Lower bounds from spin-reflection positivity for a C₁₂H₁₂ hydrocarbon with one square in the Pariser–Parr–Pople model

The molecule is C₁₂H₁₂, with the SMILES C=CC=CC=CC1=C(C=C)C=C1. Its 12 carbons, numbered in that order, have one π orbital each, and the 12 bonds are 1–2–…–10, 11–12, 7–12 and 8–11. The Hamiltonian is H = −Σ tᵢⱼhᵢⱼ + U Σ nᵢ↑nᵢ↓ + Σ Vᵢⱼ(nᵢ − 1)(nⱼ − 1), where hᵢⱼ = Σσ (c†ᵢσ cⱼσ + h.c.) hops along a bond. The hopping tᵢⱼ is 2.6 eV on 1–2, 3–4, 5–6 and 9–10, 2.2 eV on 2–3, 4–5, 6–7 and 8–9, and 2.4 eV on the other bonds, with U = 11.26 eV. The geometry is idealized as flat, with bonds of 1.4 Å, regular rings, radial bonds from the rings and 120° angles in the chains; 1–2–3–4, 2–3–4–5, 3–4–5–6, 4–5–6–7, 5–6–7–8 and 7–8–9–10 are trans. The last sum has each pair of atoms once. At r Å apart, Vᵢⱼ is Ohno's form U/√(1 + (Ur/14.4)²) rounded to 0.01 eV, which at the shortest distances gives 7.59 eV at 1.40 Å, 6.11 eV at 1.98 Å and 5.25 eV at 2.425 Å.

E(M) is the lowest energy of this finite lattice model with 12 π electrons and Sᶻ = M, that is, with total spin at least M. We certify these energies and the spin gap.

Bounds are rounded outwards (lower ones down, upper ones up), unless marked ≈. Differences and percentages come from the printed numbers, and errors marked < are rounded up.

Atoms 1, 3, 5, 7, 9 and 11 form one sublattice, against six in the other, and we start from half the difference, M = 0. Exchange particles and holes for the down spins, with a sign on one sublattice. A state becomes a 924×924 matrix W, indexed by the occupations a of six up electrons and b of six down holes. H acts as L(W) = TW + WT + D∘W, where T is the spinless hopping, ∘ multiplies entries, and D(a, b) = ½Σᵢⱼ Vᵢⱼ(aᵢ − bᵢ)(aⱼ − bⱼ) with Vᵢᵢ = 11.26 eV. Moving one electron from atom 1 to 2 costs D = 11.26 − 7.59 = 3.67 eV. The matrix V has no eigenvalue below 1.73 eV, so the cross term −a·Vb is minus a Gram matrix.

Replacing a Hermitian W by |W| can't raise that term and changes no other, so some lowest state has W₀ ⪰ 0 (Lieb). If W ≻ 0 and L(W) ⪰ eW, then E(0) tr(W₀W) = tr(W₀L(W)) ≥ e tr(W₀W). This matrix form of Barta's bound needs only 924×924 factorizations for 853,776 amplitudes. The Hückel levels are ±5.472, ±4.323, ±3.267, ±2.743, ±1.617 and 0 (twice) eV. W = 1 has L(W) = 2T, so the lowest six give e ≈ 2×(−17.422) = −34.844 eV. The best determinant found gives −23.50087 eV and a converged Lanczos vector −25.01866 eV. Errors below are measured from the latter, as shares of the correlation energy between the two, 1.51779 eV.

The matrix exp(−βT) is a projected spin-density-wave state, and multiplying its entries by exp(−gD), a Jastrow factor, keeps it positive (β and g are in 1/eV). With tr W² = 1 and δ = 10⁻⁷ added to the diagonal, the largest e and the Rayleigh quotient bracket E(0) (a dash is below −100):

β | g = 0 | g = 0.02 | g = 0.05 | g = 0.07 | g = 0.1
0.3 | [−34.2, −22.7] | [−27.5, −22.4] | [−26.8, −21.8] | [−27.1, −21.2] | [−27.7, −20.2]
0.5 | [–, −23.7] | [−72, −24.08] | [−29.0, −24.22] | [−25.93, −24.10] | [−26.5, −23.6]
0.7 | [–, −23.4] | [–, −24.04] | [−44, −24.55] | [−28.4, −24.67] | [−26.5, −24.52]
1.5 | [–, −22.6] | [–, −23.4] | [−74, −24.30] | [−55, −24.62] | [−41, −24.77]
3 | [–, −22.4] | [–, −23.2] | [−92, −24.17] | [−77, −24.52] | [−66, −24.71]
10 | [–, −22.3] | [–, −23.2] | [–, −24.16] | [−89, −24.51] | [−78, −24.71]

The best lower bound here, at β = 0.5 and g = 0.07, errs by 60%, and the best upper bound, at β = 1.5 and g = 0.1, by 16%. The latter state's own lower bound is worse than that of W = 1. Lanczos vectors grown from W = 1 needn't be positive, so δ is tuned for their lower bounds.

steps | least eigenvalue of W | δ | E(0) ≥ | error | E(0) ≤ | error
4 | −0.03 | 0.1 | −29.85 | 318% | −19.984 | 332%
8 | −0.01 | 0.1 | −26.74 | 113% | −24.483 | 35%
12 | −0.01 | 0.1 | −28.10 | 203% | −24.950 | 4.5%
16 | −6×10⁻⁴ | 0.01 | −27.10 | 137% | −25.0120 | 0.44%
24 | −2×10⁻⁴ | 0.003 | −26.24 | 80% | −25.01855 | 0.0072%
32 | −10⁻⁵ | 10⁻⁴ | −25.071 | 3.4% | −25.01866 | <0.0007%

After 109 Lanczos steps, W's eigenvalues begin 0.651, 0.642, 0.145, 0.145 and 0.130, and 42 of the 924 are below 10⁻⁷. With δ = 10⁻⁹ it proves −25.01867 ≤ E(0) ≤ −25.01866 eV, in 13 s. Other sectors go the same way.

M | size of W | free electrons | E(M) ≥ | E(M) ≤ | E(M) − E(M − 1)
0 | 924 | −34.844 | −25.0187 | −25.0186 | –
1 | 792 | −34.844 | −24.7498 | −24.7497 | [0.2688, 0.2690]
2 | 495 | −31.610 | −22.1998 | −22.1997 | [2.5499, 2.5501]
3 | 220 | −26.124 | −18.1394 | −18.1393 | [4.0603, 4.0605]
4 | 66 | −19.590 | −13.5204 | −13.5203 | [4.6189, 4.6191]
5 | 12 | −10.944 | −7.7046 | −7.7045 | [5.8157, 5.8159]
6 | 1 | 0.000 | 0.0000 | 0.0000 | [7.7045, 7.7046]

So the ground state is a singlet, and the lowest state of higher spin is 0.2688 to 0.2690 eV above it, against 0.000 eV for free electrons.